Contact forces on a line: energy bounds for AABB and AAABB with masses 1 : 3

Particles on a continuous line, at zero total momentum, have H = Σpᵢ²/2mᵢ − Σgᵢⱼ δ(xᵢ − xⱼ), with ħ = 1, masses m_A = 1 and m_B = 3, and couplings g_AA = 2, g_AB = 4 and g_BB = 1. Like particles are bosons. Bound the bottom E of the spectrum of AABB and AAABB, and test its stability.

Bounds given as decimals are rounded outwards (lower ones down, upper ones up), and decimal values of ε down. Percentages come from the printed numbers.

Pairs. If the kinetic energy is shared out as Σaᵢⱼpᵢⱼ², with pᵢⱼ conjugate to xᵢ − xⱼ, each attractive pair contributes at least −g²/4a. With μ the reduced mass, the naive a = 1/[2μ(N − 1)], for N particles, drops the pairs' overall motion, and Hall and Post's a = (mᵢ + mⱼ)/(2μΣm) does not. Their optimized version also mixes spectators' momenta into each pᵢⱼ (particles are numbered alphabetically). Percentages are gaps to the best upper bound, relative to its size.
For AABB, the attractive pairs AA, AB and BB get a = (1/3, 2/9, 1/9) and E ≥ −3 + 4 × (−18) − 9/4 = −309/4 (93%), or a = (1/4, 1/3, 1/4) and E ≥ −4 + 4 × (−12) − 1 = −53 (32%). With p₁₂ = (p₁ − p₂)/2, p₁₃ = (p₁ − p₃)/2 − (7/36)p₂ − (1/9)p₄ and p₃₄ = (p₃ − p₄)/2, the shares can be a = (0.23477, 0.39669, 0.093357), rounded down, and E ≥ −47.28 (18%).
For AAABB, the attractive pairs AA, AB and BB get a = (1/4, 1/6, 1/12) and E ≥ 3 × (−4) + 6 × (−24) − 3 = −159 (120%), or a = (2/9, 8/27, 2/9) and E ≥ 3 × (−9/2) + 6 × (−27/2) − 9/8 = −765/8 (33%). With p₁₂ = (p₁ − p₂)/2, p₁₄ = (p₁ − p₄)/2 − (4/19)(p₂ + p₃) − (11/76)p₅ and p₄₅ = (p₄ − p₅)/2, the shares can be a = (0.2052, 0.3427, 0.07381), rounded down, and E ≥ −88.04 (22%).

Orderings. Cut space into the orderings of the particles, and split each contact's g into shares y and y′ for the two orderings that meet there. In one ordering, give the particles numbers u that step up by y from left to right. Completing the squares |∂ᵢΨ + 2mᵢuᵢΨ|², with Σmu shifted to 0, absorbs those shares and leaves the energy ε = −2[Σmu² − (Σmu)²/Σm], so E ≥ min ε. One choice is y = g/2. Another is Barta's, 2mᵢuᵢ = −∂ᵢ ln ψ for ψ = exp(−Σκᵢⱼ|xᵢ − xⱼ|) with κ = μg, and then ε is ψ's local energy. Mirror images are counted together.
For AABB, κ = 1 (AA), 3 (AB) and 3/2 (BB).
ordering | ε for y = g/2 | 2mu from ψ | its ε
AABB | −391/16 | −7, −5, 9/2, 15/2 | −199/4
ABAB | −76 | −7, −3/2, 1, 15/2 | −139/4
ABBA | −21 | −7, −3/2, 3/2, 7 | −199/4
BAAB | −76 | −15/2, −1, 1, 15/2 | −79/4
Halving is limited by ABAB, where u = (0, 2, 4, 6) and E ≥ −2[136 − 28²/8] = −76 (90%). Barta's choice is limited by AABB, and gives E ≥ −199/4 (24%).
For AAABB, κ = 1 (AA), 3 (AB) and 3/2 (BB).
ordering | ε for y = g/2 | 2mu from ψ | its ε
AAABB | −47 | −8, −6, −4, 15/2, 21/2 | −343/4
AABAB | −112 | −8, −6, 3/2, 2, 21/2 | −283/4
AABBA | −358/9 | −8, −6, 3/2, 9/2, 8 | −343/4
ABAAB | −112 | −8, −9/2, 0, 2, 21/2 | −223/4
ABABA | −112 | −8, −9/2, 0, 9/2, 8 | −283/4
BAAAB | −112 | −21/2, −2, 0, 2, 21/2 | −163/4
Halving is limited by AABAB, where u = (0, 1, 3, 5, 7) and E ≥ −2[200 − 36²/9] = −112 (55%). Barta's choice is limited by AAABB, and gives E ≥ −343/4 (19%).

Best shares. Maximizing min ε, with y + y′ ≥ g at each contact, is a convex problem, whose solution is rounded here. The last column compares its multipliers with the orderings' probabilities in the best one-term trial state, each rounded so that they add up to 1. For AABB:
ordering | y | ε | probability
AABB | 1, 2.85, 0.5 | −40.63 | 0.322 / 0.296
ABAB | 2.68, 1.15, 1.09 | −40.39 | 0.328 / 0.346
ABBA | 2.91, 0.5, 2.91 | −40.70 | 0.249 / 0.225
BAAB | 1.32, 1, 1.32 | −40.75 | 0.101 / 0.133
So E ≥ −40.75, and with six decimals in y, E ≥ −40.58 (1.3%, 0.06 s).
For AAABB:
ordering | y | ε | probability
AAABB | 1, 1, 2.87, 0.5 | −72.65 | 0.160 / 0.154
AABAB | 1, 2.71, 1.13, 1.04 | −72.70 | 0.186 / 0.186
AABBA | 1, 2.93, 0.5, 2.96 | −72.71 | 0.309 / 0.295
ABAAB | 2.61, 1.29, 1, 1.24 | −72.51 | 0.160 / 0.173
ABABA | 2.76, 1.07, 1.07, 2.76 | −72.42 | 0.141 / 0.137
BAAAB | 1.39, 1, 1, 1.39 | −72.55 | 0.044 / 0.055
So E ≥ −72.71, and with six decimals in y, E ≥ −72.62 (0.71%, 0.03 s).

Upper bounds. The state exp(−Σ c × gap between neighbours) is continuous if each rate c depends only on the two groups that the gap separates, and an ordering then has weight Π1/c, as does its mirror image.
For AABB, ψ has c = 7 (A|ABB), 15/2 (B|AAB), 12 (AA|BB) and 17/2 (AB|AB), and the weighted mean of its ε gives E ≤ −39.05. Rates (6.6, 8.6, 11, 9.4) give −39.79, and a sum of six such terms gives −40.05 (1.7 s).
For AAABB, ψ has c = 8 (A|AABB), 21/2 (B|AAAB), 14 (AA|ABB), 25/2 (AB|AAB) and 18 (BB|AAA), and the weighted mean of its ε gives E ≤ −70.84. Rates (7.6, 12, 13, 14, 17) give −71.66, and a sum of six such terms gives −72.11 (4.1 s).

Result. The same method bounds the fragments, whose energies are the break-up thresholds. For AABB, −40.58 ≤ E ≤ −40.05. The thresholds obey E(ABB) ≥ −16.86, E(AAB) ≥ −16.00, E(AB) + E(AB) ≥ −12.00 and E(BB) + E(AA) ≥ −1.75, so AABB is stable by at least 23. For AAABB, −72.62 ≤ E ≤ −72.11. The thresholds obey E(AABB) ≥ −40.58, E(AAAB) ≥ −31.00, E(AAB) + E(AB) ≥ −22.00 and E(ABB) + E(AA) ≥ −17.86, and the rest are no lower than the last, so AAABB is stable by at least 31.